Delsarte–Yudin bounds for 124 axes on ℝP⁵ with the long-range repulsion −r^(3/2)

N = 124 undirected axes in ℝ⁶ act as classical particles. Two at an angle θ have the distance r = sin θ. The energy E sums −r^(3/2) over all 7626 pairs, and E₀ is its minimum.

Bounds are rounded outwards (lower ones down, upper ones up). Gaps come from the printed bounds.

With t = cos²θ, a pair has f(t) = −(1 − t)^(3/4). The zonal polynomials of ℝP⁵ are P₁ = (6t − 1)/5, P₂ = (80t² − 48t + 3)/35, P₃ = (112t³ − 120t² + 30t − 1)/21, P₄ = (2304t⁴ − 3584t³ + 1680t² − 240t + 5)/165, … By the addition theorem, each structure factor S_k = 1 + (1/62) Σ_pairs P_k(t) is a sum of squares. For h = Σ c_k P_k,
E = 7688 c₀ − 62 h(1) + Σ_pairs (f − h) + 62 Σ_(k≥1) c_k S_k,
so E₀ ≥ 7688 c₀ − 62 h(1) if h ≤ f and c₁, c₂, … ≥ 0.

Where should h touch f? The uniform moments are ⟨t^j⟩ = 1/6, 1/16, 1/32, 7/384, … If S₁ to S_m vanished, a particle's 123 partners would have Σ t^j = 124⟨t^j⟩ − 1 = 59/3, 27/4, 23/8, 121/96, … up to j = m. Rule m, the Gauss or Radau quadrature for these sums, puts w partners at each root t of a polynomial. As f's derivatives are nonnegative, its Hermite interpolant there is an h ≤ f. Each has c_k ≥ 0, and proves E₀ ≥ 62 Σ w f. The last column is the rule's own 1 + Σ w P_(m+1)(t), which no real configuration can make negative. All entries are calculated from the unrounded t and w.
m | polynomial | t (w) | f(t) | lower bound | S_(m+1)
1 | 369t − 59 | 0.160 (123) | −0.8775 | −6691.9 | −8.2
2 | t(236t − 81) | 0 (65.7), 0.343 (57.3) | −1.000, −0.7296 | −6665.26 | −3.0
3 | 2060t² − 1026t + 51 | 0.056 (89.9), 0.442 (33.1) | −0.9577, −0.6456 | −6662.851 | 0.061
At m = 4 the rule needs w = −8.0 at t = 0. Rule 3 has S₅ = 3.8, S₆ = −1.1, S₇ = 1.5, S₈ = 1.1, S₉ = 1.1.

For an explicit h of degree 3, round the nodes to 0.05, 0.05, 0.45, 0.45 (doubled where h is tangent). Calculated unrounded and shown to 7 decimals, f's divided differences are
order 0: −0.9622606, −0.9622606, −0.6386634, −0.6386634
order 1: 0.7596794, 0.808993, 0.8709046
order 2: 0.1232841, 0.1547789
order 3: 0.0787372
h = −0.9622606 + 0.7596794(t − 0.05) + 0.1232841(t − 0.05)² + 0.0787372(t − 0.05)²(t − 0.45)
= −1.0000249 + 0.751091t + 0.0799786t² + 0.0787372t³
= −0.8673839 + 0.6905039 P₁ + 0.0718987 P₂ + 0.0147632 P₃.
Here f − h = (t − 0.05)²(t − 0.45)² f⁽⁴⁾(ξ)/24 ≥ 0, h(1) = −0.0902181 and E₀ ≥ −6662.86.

Rule 3 violates S₆ ≥ 0. Linear programs go further, with h ≤ f proved in interval arithmetic.
degree | k > 3 held at S_k ≈ 0 | nearest shells t (w) with w ≥ 0.01, uncertified | lower bound | next S_k ≤ −0.002 (k ≤ 16) | seconds
6 | 6 | 0 (21.51), 0.081 (70.71), 0.452 (30.79) | −6662.790 | – | 0.08

The best of 61 numerical descents has, numerically, 124 inequivalent sites, with t from 0 to 0.606. Its verified energy gives −6662.790 ≤ E₀ ≤ −6662.655. Random positions average −6612.85, so the correlation energy (the amount that the upper bound saves) is 49.81. Relative to the correlation energy, the gap is 59% at degree 1, 5.2% at 2, 0.39% at 3 and 0.27% at 6.

Of the remaining gap of 0.135, Σ (f − h) supplies 71.4% (all shares are uncertified, and from unrounded values). Here the trial's pairs are assigned to the relaxed optimum's nearest shell in t:
r | partners, relaxed | partners, trial | share of gap
0.740 | 30.8 | 30.21 | 51.9%
0.958 | 70.7 | 57.5 | 16.7%
1.000 | 21.5 | 35.29 | 2.8%
The S_k supply 28.6%. Forbidding P_k at degree 6 adds the last column to the relative gap. A 0 means zero within the solvers' tolerance.
k | c_k | relaxed S_k | trial S_k | share of gap | loss
1 | 0.690 | 0 | 6.6×10⁻⁷ | under 0.1% | 1600%
2 | 0.0716 | 0 | 0.00022 | 0.7% | 50%
3 | 0.0146 | 0 | 0.0089 | 6.0% | 4.3%
4 | 0 | 0.33 | 0.74 | 0% | 0
5 | 0 | 3.0 | 2.2 | 0% | 0
6 | 0.000979 | 0 | 0.49 | 21.9% | 0.12%

No slack term can exceed the gap, so a ground state has S₁ ≤ 0.135/(62c₁) ≤ 0.0032.